Temple–Kato bounds from the top down for a hindered plane rotor

(a) A plane rotor has H = −d²/dθ² + V with V = −(1/10) cos θ + (1/5) cos 2θ, on 2π-periodic functions and in units of its rotational constant. E₀ < E₁ < … are its levels among states odd in θ. Starting from a crude lower bound on E₂, enclose E₁ and then E₀.
(b) As in (a), with V = −(1/2) cos θ + (1/5) cos 2θ.
(c) As in (a), with V = −2 cos θ + (1/5) cos 2θ.

Bounds are rounded outwards (lower ones down, upper ones up), and energy variances are rounded up. Gaps and percentages come from the rounded numbers as printed.

(a) Writing ψ = f(θ) sin θ turns H into −∇² + V on f, where ∇²f = f″ + 2f′ cot θ, with weight sin²θ, and V gains the constant 1. With c = cos θ ∈ [−1, 1] and the constant 1 included, V = 2c²/5 − c/10 + 4/5.

Without V, level n is n(n + 2). Since
  V − 3/4 = 2c²/5 − c/10 + 1/20 = (2/5)(c − 1/8)² + 7/160 ≥ 0
min–max gives E₂ ≥ 8 + 3/4 = 35/4.

Write η for a state's mean energy and σ² for its variance. For χ = c, (H − 4)χ = 2c³/5 − c²/10 − c/5. Averaging over the normalized measure, ⟨cⁿ⁺²⟩/⟨cⁿ⟩ = (n + 1)/(n + 4) and odd moments vanish, so ⟨c²⟩ = 1/4, ⟨c⁴⟩ = 1/8 and ⟨c⁶⟩ = 5/64. Then
  ‖χ‖² = ⟨c²⟩ = 1/4
  (χ, (H − 4)χ) = ⟨2c⁴/5 − c³/10 − c²/5⟩ = 1/20 − 1/20 = 0
  ‖(H − 4)χ‖² = ⟨4c⁶/25 − 2c⁵/25 − 3c⁴/20 + c³/25 + c²/25⟩ = 1/80 − 3/160 + 1/100 = 3/800
so η₁ = 4 and σ₁² = (3/800)/(1/4) = 3/200. As (H − E₁)(H − 35/4) ≥ 0, E₁ ≥ 4 − (3/200)/(35/4 − 4) = 3797/950 > 3.9968.

Now E₁ ≥ 31/8 serves in Temple's inequality for the lowest level. For f = 1, (H − 4/5)f = 2c²/5 − c/10. With the same moments,
  (f, (H − 4/5)f) = ⟨2c²/5 − c/10⟩ = 1/10
  ‖(H − 4/5)f‖² = ⟨4c⁴/25 − 2c³/25 + c²/100⟩ = 1/50 + 1/400 = 9/400
so η = 4/5 + 1/10 = 9/10 and σ² = 9/400 − (1/10)² = 1/80. Thus E₀ ≥ 9/10 − (1/80)/(31/8 − 9/10) = 533/595 > 0.8957.

Since E₀ ≤ 9/10, also (H − 9/10)(H − E₁) ≥ 0, and χ gives Kato's E₁ ≤ 4 + (3/200)/(4 − 9/10) = 2483/620 < 4.0049.

So 0.8957 ≤ E₀ ≤ 0.9000, a gap of 0.39% of the height above the bottom of the well (1.10). Numerically (uncertified) E₀ ≈ 0.89798. On the same scale the lower bound misses it by 0.21%, and the upper by 0.18%. The interval 3.9968 ≤ E₁ ≤ 4.0049, around the numerical 3.99945, is 0.26% of the numerical spacing.

(b) With c = cos θ ∈ [−1, 1] and the constant 1 included, V = 2c²/5 − c/2 + 4/5.

Without V, level n is n(n + 2). Since
  V − 5/8 = 2c²/5 − c/2 + 7/40 = (2/5)(c − 5/8)² + 3/160 ≥ 0
min–max gives E₂ ≥ 8 + 5/8 = 69/8.

For χ = −1/16 + c + c²/8, (H − 4)χ = c⁴/20 + 27c³/80 + 3c²/40 − 27c/160 − 1/20. Averaging over the normalized measure, ⟨cⁿ⁺²⟩/⟨cⁿ⟩ = (n + 1)/(n + 4) and odd moments vanish, so ⟨c²⟩ = 1/4, ⟨c⁴⟩ = 1/8, ⟨c⁶⟩ = 5/64 and ⟨c⁸⟩ = 7/128. Then
  ‖χ‖² = ⟨c⁴/64 + c³/4 + 63c²/64 − c/8 + 1/256⟩ = 1/512 + 63/256 + 1/256 = 129/512
  (χ, (H − 4)χ) = ⟨c⁶/160 + 59c⁵/640 + 11c⁴/32 + 21c³/640 − 23c²/128 − 101c/2560 + 1/320⟩ = 1/2048 + 11/256 − 23/512 + 1/320 = 17/10240
  ‖(H − 4)χ‖² = ⟨c⁸/400 + 27c⁷/800 + 777c⁶/6400 + 27c⁵/800 − 29c⁴/256 − 189c³/3200 + 537c²/25600 + 27c/1600 + 1/400⟩ = 7/51200 + 777/81920 − 29/2048 + 537/102400 + 1/400 = 1313/409600
so η₁ = 4 + (17/10240)/(129/512) = 10337/2580 and σ₁² = (1313/409600)/(129/512) − (17/2580)² < 0.0127. As (H − E₁)(H − 69/8) ≥ 0, E₁ ≥ 10337/2580 − 0.0127/(69/8 − 10337/2580) > 4.00383.

Now E₁ ≥ 4 serves in Temple's inequality for the lowest level. For f = 1 + c/6, (H − 1)f = c³/15 + 19c²/60 − c/30 − 1/5. With the same moments,
  ‖f‖² = ⟨c²/36 + c/3 + 1⟩ = 1/144 + 1 = 145/144
  (f, (H − 1)f) = ⟨c⁴/90 + 43c³/360 + 14c²/45 − c/15 − 1/5⟩ = 1/720 + 7/90 − 1/5 = −29/240
  ‖(H − 1)f‖² = ⟨c⁶/225 + 19c⁵/450 + 23c⁴/240 − 43c³/900 − 113c²/900 + c/75 + 1/25⟩ = 1/2880 + 23/1920 − 113/3600 + 1/25 = 67/3200
so η = 1 + (−29/240)/(145/144) = 22/25 and σ² = (67/3200)/(145/144) − (3/25)² < 0.0064. Thus E₀ ≥ 22/25 − 0.0064/(4 − 22/25) = 856/975 > 0.87794.

Since E₀ ≤ 22/25, also (H − 22/25)(H − E₁) ≥ 0, and χ gives Kato's E₁ ≤ 10337/2580 + 0.0127/(10337/2580 − 22/25) < 4.01066.

So 0.87794 ≤ E₀ ≤ 0.88000, a gap of 0.17% of the height above the bottom of the well (1.24). Numerically (uncertified) E₀ ≈ 0.879177. On the same scale the lower bound misses it by 0.10%, and the upper by 0.066%. The interval 4.00383 ≤ E₁ ≤ 4.01066, around the numerical 4.006160, is 0.22% of the numerical spacing.

(c) With c = cos θ ∈ [−1, 1] and the constant 1 included, V = 2c²/5 − 2c + 4/5.

Without V, level n is n(n + 2). Since
  V + 4/5 = 2c²/5 − 2c + 8/5 = (1 − c)(8/5 − 2c/5) ≥ 0
min–max gives E₂ ≥ 8 − 4/5 = 36/5.

For χ = −1/4 + c + 3c²/8, (H − 4)χ = 3c⁴/20 − 7c³/20 − 3c²/10 + 3c/10 + 1/20. Averaging over the normalized measure, ⟨cⁿ⁺²⟩/⟨cⁿ⟩ = (n + 1)/(n + 4) and odd moments vanish, so ⟨c²⟩ = 1/4, ⟨c⁴⟩ = 1/8, ⟨c⁶⟩ = 5/64 and ⟨c⁸⟩ = 7/128. Then
  ‖χ‖² = ⟨9c⁴/64 + 3c³/4 + 13c²/16 − c/2 + 1/16⟩ = 9/512 + 13/64 + 1/16 = 145/512
  (χ, (H − 4)χ) = ⟨9c⁶/160 + 3c⁵/160 − c⁴/2 − c³/10 + 63c²/160 − c/40 − 1/80⟩ = 9/2048 − 1/16 + 63/640 − 1/80 = 57/2048
  ‖(H − 4)χ‖² = ⟨9c⁸/400 − 21c⁷/200 + 13c⁶/400 + 3c⁵/10 − 21c⁴/200 − 43c³/200 + 3c²/50 + 3c/100 + 1/400⟩ = 63/51200 + 13/5120 − 21/1600 + 3/200 + 1/400 = 417/51200
so η₁ = 4 + (57/2048)/(145/512) = 2377/580 and σ₁² = (417/51200)/(145/512) − (57/580)² < 0.0192. As (H − E₁)(H − 36/5) ≥ 0, E₁ ≥ 2377/580 − 0.0192/(36/5 − 2377/580) > 4.0920.

Now E₁ ≥ 4 serves in Temple's inequality for the lowest level. For f = 1 + c/2, (H − 1)f = c³/5 − 3c²/5 − 3c/5 − 1/5. With the same moments,
  ‖f‖² = ⟨c²/4 + c + 1⟩ = 1/16 + 1 = 17/16
  (f, (H − 1)f) = ⟨c⁴/10 − c³/10 − 9c²/10 − 7c/10 − 1/5⟩ = 1/80 − 9/40 − 1/5 = −33/80
  ‖(H − 1)f‖² = ⟨c⁶/25 − 6c⁵/25 + 3c⁴/25 + 16c³/25 + 3c²/5 + 6c/25 + 1/25⟩ = 1/320 + 3/200 + 3/20 + 1/25 = 333/1600
so η = 1 + (−33/80)/(17/16) = 52/85 and σ² = (333/1600)/(17/16) − (33/85)² = 261/5780. Thus E₀ ≥ 52/85 − (261/5780)/(4 − 52/85) = 383/640 > 0.5984.

Since E₀ ≤ 52/85, also (H − 52/85)(H − E₁) ≥ 0, and χ gives Kato's E₁ ≤ 2377/580 + 0.0192/(2377/580 − 52/85) < 4.1038.

So 0.5984 ≤ E₀ ≤ 0.6118, a gap of 0.56% of the height above the bottom of the well (2.40). Numerically (uncertified) E₀ ≈ 0.60113. On the same scale the lower bound misses it by 0.11%, and the upper by 0.44%. The interval 4.0920 ≤ E₁ ≤ 4.1038, around the numerical 4.09522, is 0.34% of the numerical spacing.